Making a bootstrap see the offset charge of a loop of four Josephson junctions

Superconducting islands 1, 2 and 3 and the ground, 0, are joined by the junctions 1–2 (area 0.75), 1–3 (flux phase π), 2–0 and 3–0. A junction of the default area, 1, has capacitance C and Josephson energy 0.25, in units of e²/2C. A further capacitance C joins each of 1–2 and 2–3. H = 4(n − g)ᵀc⁻¹(n − g) + V, where c is the capacitance matrix in units of C, nⱼ = −i ∂/∂φⱼ counts Cooper pairs, with no cut-off, the offset charges are g = (0.4, 0, 0), and
  V = −0.25 cos φ₂ − 0.25 cos φ₃ + 0.25 cos(φ₁ − φ₃) − 0.1875 cos(φ₁ − φ₂).
Bound the ground energy E₀.

Bounds, including those on the charging energy, ε and the shift, are rounded outwards (lower ones down, upper ones up). Gaps and percentages come from the printed numbers.

Here c = [2.75, −1.75, −1; −1.75, 3.75, −1; −1, −1, 3], so the charging energy at g = 0 is (164n₁² + 200n₁n₂ + 176n₁n₃ + 116n₂² + 144n₂n₃ + 116n₃²)/47. With the offsets it is (4100n₁² + 5000n₁n₂ + 4400n₁n₃ + 2900n₂² + 3600n₂n₃ + 2900n₃² − 3280n₁ − 2000n₂ − 1760n₃ + 656)/1175. With uⱼ = exp(iφⱼ), n − g has the same commutators as n, so squares alone can't prove more than the ground energy at g = 0. But charges are integers, which makes each of these products P nonnegative:
  n₁(n₁ − 1), n₂(n₂ − 1), n₃(n₃ − 1), (n₁ + n₂)(n₁ + n₂ − 1), (n₁ + n₃)(n₁ + n₃ − 1), (n₂ + n₃)(n₂ + n₃ − 1), (n₁ − n₃)(n₁ − n₃ − 1), (n₁ − n₂)(n₁ − n₂ − 1), (n₂ − n₃)(n₂ − n₃ − 1), (n₁ + n₂ + n₃)(n₁ + n₂ + n₃ − 1)

Subtracting
  0.7n₁(n₁ − 1) + 0.4(n₁ + n₂)(n₁ + n₂ − 1) + 0.2(n₁ + n₃)(n₁ + n₃ − 1) + 1.1(n₁ + n₂ + n₃)(n₁ + n₂ + n₃ − 1)
leaves the charging energy (2560n₁² + 2950n₁n₂ + 2690n₁n₃ + 2275n₂² + 2030n₂n₃ + 2745n₃² − 920n₁ − 475n₂ − 465n₃ + 1312)/2350, which is at least 0.5228 for all real n. Its offset can only raise the energy, so E₀ ≥ 0.5228 + min ε, where ε is the local energy of any exp F under (512n₁² + 590n₁n₂ + 538n₁n₃ + 455n₂² + 406n₂n₃ + 549n₃²)/470 + V. Take
  F = 0.2 cos φ₂ + 0.18 cos φ₃ − 0.17 cos(φ₁ − φ₃) + 0.17 cos(φ₁ − φ₂)
  ∂₁F = 0.17 sin(φ₁ − φ₃) − 0.17 sin(φ₁ − φ₂)
  ∂₂F = −0.2 sin φ₂ + 0.17 sin(φ₁ − φ₂)
  ∂₃F = −0.18 sin φ₃ − 0.17 sin(φ₁ − φ₃)
  ε = (−619976 + 62560 cos φ₁ − 530000 cos φ₂ − 373600 cos φ₃ + 571800 cos(φ₁ − φ₃) − 480700 cos(φ₁ − φ₂) + 182000 cos 2φ₂ + 146160 cos(φ₂ + φ₃) − 58882 cos(φ₂ − φ₃) + 177876 cos 2φ₃ − 62560 cos(φ₁ + φ₂ − φ₃) − 171360 cos(φ₁ − 2φ₃) + 40392 cos(φ₁ − φ₂ + φ₃) + 22168 cos(φ₁ − φ₂ − φ₃) + 108800 cos(φ₁ − 2φ₂) + 151147 cos(2φ₁ − 2φ₃) − 87278 cos(2φ₁ − φ₂ − φ₃) + 108953 cos(2φ₁ − 2φ₂))/9400000
A sum of squares proves ε ≥ −0.19, so E₀ ≥ 0.3328. On the charge states (−1, 0, 1), (0, 0, 0), (0, 0, 1), (0, 1, 0), (1, −1, 0), (1, 0, −1),
  H = [4776/1175, 0.125, 0, 0, 0, 0; 0.125, 656/1175, −0.125, −0.125, −0.09375, 0.125; 0, −0.125, 1796/1175, 0, 0, 0; 0, −0.125, 0, 1556/1175, 0, 0; 0, −0.09375, 0, 0, 1376/1175, 0; 0, 0.125, 0, 0, 0, 1736/1175],
and the vector (−0.03, 1, 0.12, 0.15, 0.14, −0.13) gives E₀ ≤ 0.492.

Level L imposes ⟨O†O⟩ ≥ 0 on products of up to L of V's exponentials, or up to L − 1 and one charge, and ⟨O†PO⟩ ≥ 0 on products of up to L − 1. The duals are checked exactly. The gap is the distance to the best upper bound, relative to the shift E₀(g) − E₀(0) ≈ 0.529.

L | free moments | lower bound without P | with P | gap | seconds
1 | 38 | −0.10 | 0.36 | 0.23 | 0.04
2 | 340 | −0.04922 | 0.47884 | 0.0019 | 7

A trial state with all |nⱼ| ≤ 9 gives E₀ ≤ 0.47982. At g = 0, the last bound without P and a similar trial state put E₀(0) in [−0.04922, −0.04903], so the shift lies in [0.52787, 0.52904].

kept at level 2 (selected cases) | lower bound | part of the full gain
no P | −0.0493 | 0%
only ⟨P⟩ ≥ 0 | 0.4365 | 92.0%
only single islands' P | 0.2147 | 50.0%
only P = n₁(n₁ − 1) | 0.1699 | 41.5%
only P = n₂(n₂ − 1) | −0.0493 | 0%
only P = n₃(n₃ − 1) | −0.0493 | 0%
only P = (n₁ + n₂)(n₁ + n₂ − 1) | 0.1569 | 39.0%
only P = (n₁ + n₃)(n₁ + n₃ − 1) | 0.1162 | 31.3%
only P = (n₂ + n₃)(n₂ + n₃ − 1) | −0.0493 | 0%
only P = (n₁ + n₂ + n₃)(n₁ + n₂ + n₃ − 1) | 0.2534 | 57.3%
everything | 0.4788 | 100%

The last optimum without P has ⟨n⟩ = g, and its least ⟨P⟩ is ⟨(n₁ + n₂ + n₃)(n₁ + n₂ + n₃ − 1)⟩ = −0.23, which no integer charge allows.

As the first offset varies:

g₁ | E₀, from level 2 and a trial state
0 | [−0.04922, −0.04903]
0.1 | [−0.01561, −0.01532]
0.2 | [0.08503, 0.08542]
0.3 | [0.25122, 0.25180]